A rational local energy for a quartic-plus-octic potential in three dimensions

(a) A particle in three dimensions has H = −∇² + V with V = 9r⁸ − 4r⁴ (ħ²/2m = 1). E₀ is its lowest energy. Bound E₀ by Barta's inequality, with a polynomial factor in the positive function, and by a trial state.
(b) E₀ is its lowest energy with angular momentum ℓ = 2. The rest is as in (a).

Bounds are rounded outwards (lower ones down, upper ones up). Gaps and percentages come from the rounded numbers as printed.

(a) The ground state has no node, so work among radial states. Here ∇²ψ = ψ″ + 2ψ′/r, with weight r².

If ψ > 0 and U = Hψ/ψ, the energy of any gψ is ∫ψ²(g′² + Ug²) with the same weight, so E₀ ≥ inf U.

Take ψ = φ = e^(−r²). Then
  ψ′/φ = −2r
  ∇²ψ/φ = 4r² − 6
  U = 9r⁸ − 4r⁴ − 4r² + 6
  U − 13/4 = 9r⁸ − 4r⁴ − 4r² + 11/4 = r²(r² − 2/3)²(9r² + 12) + 8(r² − 7/12)² + 1/36 ≥ 0
so E₀ ≥ 13/4 = 3.25.

Take ψ = (1 + r²)φ with φ = e^(−7r²/4). Then
  ψ′/φ = −7r³/2 − 3r/2
  ∇²ψ/φ = 49r⁴/4 − 49r²/4 − 9/2
  U = (9r¹⁰ + 9r⁸ − 4r⁶ − 65r⁴/4 + 49r²/4 + 9/2)/(1 + r²)
  (r² + 1)(U − 17/4) = 9r¹⁰ + 9r⁸ − 4r⁶ − 65r⁴/4 + 8r² + 1/4 = (r² − 2/3)²(9r⁶ + 21r⁴ + 20r² + 19/36) + (5/9)(r² − 1/6)² ≥ 0
so E₀ ≥ 17/4 = 4.25.

Take ψ = (1 + 5r²/3 + 19r⁴/6)φ with φ = e^(−19r²/6). Then
  ψ′/φ = −361r⁵/18 + 19r³/9 − 3r
  ∇²ψ/φ = 6859r⁶/54 − 8303r⁴/54 + 266r²/9 − 9
  U = (57r¹²/2 + 15r¹⁰ − 11r⁸/3 − 7219r⁶/54 + 8087r⁴/54 − 266r²/9 + 9)/(1 + 5r²/3 + 19r⁴/6)
  (19r⁴ + 10r² + 6)(U − 16/3) = 171r¹² + 90r¹⁰ − 22r⁸ − 7219r⁶/9 + 7175r⁴/9 − 692r²/3 + 22 = (r² − 5/6)²[(r² − 1/5)²(171r⁴ + 2217r²/5 + 63877/100) + 16(r² − 3/5)² + 211r²/250 + 923/2500] + 769r⁶/1125 + 951r⁴/400 ≥ 0
so E₀ ≥ 16/3 > 5.33.

Upper bound. The mean energy of any trial state is at least E₀. The state ψ = e^(−ar²/2) has ⟨rⁿ⁺²⟩/⟨rⁿ⟩ = (n + 3)/(2a), and kinetic energy 3a/2. So ⟨H⟩ = 3a/2 + 8505/(16a⁴) − 15/a², which has a minimum near a = 4.05, and a = 4 gives E₀ ≤ 6 + 8505/4096 − 15/16 = 29241/4096 < 7.14.

A more flexible state does better. Take ψ = (1 + 4r²)φ with φ = e^(−3r²), so that ψ′/φ = 2r − 24r³. Averaging over the normalized φ², ⟨rⁿ⁺²⟩/⟨rⁿ⟩ = (n + 3)/12, so ⟨r²⟩ = 1/4, ⟨r⁴⟩ = 5/48, ⟨r⁶⟩ = 35/576, ⟨r⁸⟩ = 35/768, ⟨r¹⁰⟩ = 385/9216 and ⟨r¹²⟩ = 5005/110592. Then
  norm = ⟨16r⁴ + 8r² + 1⟩ = 5/3 + 2 + 1 = 14/3
  kinetic = ⟨576r⁶ − 96r⁴ + 4r²⟩ = 35 − 10 + 1 = 26
  potential = ⟨144r¹² + 72r¹⁰ − 55r⁸ − 32r⁶ − 4r⁴⟩ = 5005/768 + 385/128 − 1925/768 − 35/18 − 5/12 = 5365/1152
and E₀ ≤ (26 + 5365/1152)/(14/3) = 35317/5376 < 6.57.

So 5.33 ≤ E₀ ≤ 6.57, a gap of 18% of the zero-point energy (6.78). Numerically (uncertified) E₀ ≈ 6.332. On the same scale the lower bounds 3.25, 4.25 and 5.33 miss it by 45%, 31% and 15%, and the upper bounds 7.14 and 6.57 by 12% and 3.5%.

(b) Writing ψ = r²Yf(r), with Y a spherical harmonic, makes f a radial function in 7 dimensions, with ∇²f = f″ + 6f′/r and weight r⁶.

If f > 0 and U = Hf/f, the energy of any gf is ∫f²(g′² + Ug²) with the same weight, so E₀ ≥ inf U.

Take f = φ = e^(−2r²). Then
  f′/φ = −4r
  ∇²f/φ = 16r² − 28
  U = 9r⁸ − 4r⁴ − 16r² + 28
  U − 81/5 = 9r⁸ − 4r⁴ − 16r² + 59/5 = 9(r⁴ − 3/4)² + (19/2)(r² − 16/19)² + 1/1520 ≥ 0
so E₀ ≥ 81/5 = 16.2.

Take f = (1 + r²/2 + 9r⁴/2)φ with φ = e^(−4r²). Then
  f′/φ = −36r⁵ + 14r³ − 7r
  ∇²f/φ = 288r⁶ − 508r⁴ + 182r² − 49
  U = (81r¹²/2 + 9r¹⁰/2 − 9r⁸ − 290r⁶ + 504r⁴ − 182r² + 49)/(1 + r²/2 + 9r⁴/2)
  (9r⁴ + r² + 2)(U − 97/5) = 81r¹² + 9r¹⁰ − 18r⁸ − 580r⁶ + 4167r⁴/5 − 1917r²/5 + 296/5 = (r² − 1)²[r²(r² − 1/3)²(81r² + 225) + 384(r² − 145/384)² + 8539/1920] + 6r⁴/5 ≥ 0
so E₀ ≥ 97/5 = 19.4.

Upper bound. The state f = e^(−ar²/2) has ⟨rⁿ⁺²⟩/⟨rⁿ⟩ = (n + 7)/(2a), and kinetic energy 7a/2. So ⟨H⟩ = 7a/2 + 81081/(16a⁴) − 63/a², which has a minimum near a = 5.43, and a = 6 gives E₀ ≤ 21 + 1001/256 − 7/4 = 5929/256 < 23.17.

A more flexible state does better. Take f = (1 + 15r²/2)φ with φ = e^(−15r²/4), so that f′/φ = 15r/2 − 225r³/4. Averaging over the normalized φ², ⟨rⁿ⁺²⟩/⟨rⁿ⟩ = (n + 7)/15, so ⟨r²⟩ = 7/15, ⟨r⁴⟩ = 7/25, ⟨r⁶⟩ = 77/375, ⟨r⁸⟩ = 1001/5625, ⟨r¹⁰⟩ = 1001/5625 and ⟨r¹²⟩ = 17017/84375. Then
  norm = ⟨225r⁴/4 + 15r² + 1⟩ = 63/4 + 7 + 1 = 95/4
  kinetic = ⟨50625r⁶/16 − 3375r⁴/4 + 225r²/4⟩ = 10395/16 − 945/4 + 105/4 = 7035/16
  potential = ⟨2025r¹²/4 + 135r¹⁰ − 216r⁸ − 60r⁶ − 4r⁴⟩ = 51051/500 + 3003/125 − 24024/625 − 308/25 − 28/25 = 185619/2500
and E₀ ≤ (7035/16 + 185619/2500)/(95/4) < 21.64.

So 19.40 ≤ E₀ ≤ 21.64, a gap of 10% of the height above the bottom of the well (21.7). Numerically (uncertified) E₀ ≈ 21.230. On the same scale the lower bounds 16.20 and 19.40 miss it by 23% and 8.4%, and the upper bounds 23.17 and 21.64 by 8.9% and 1.9%.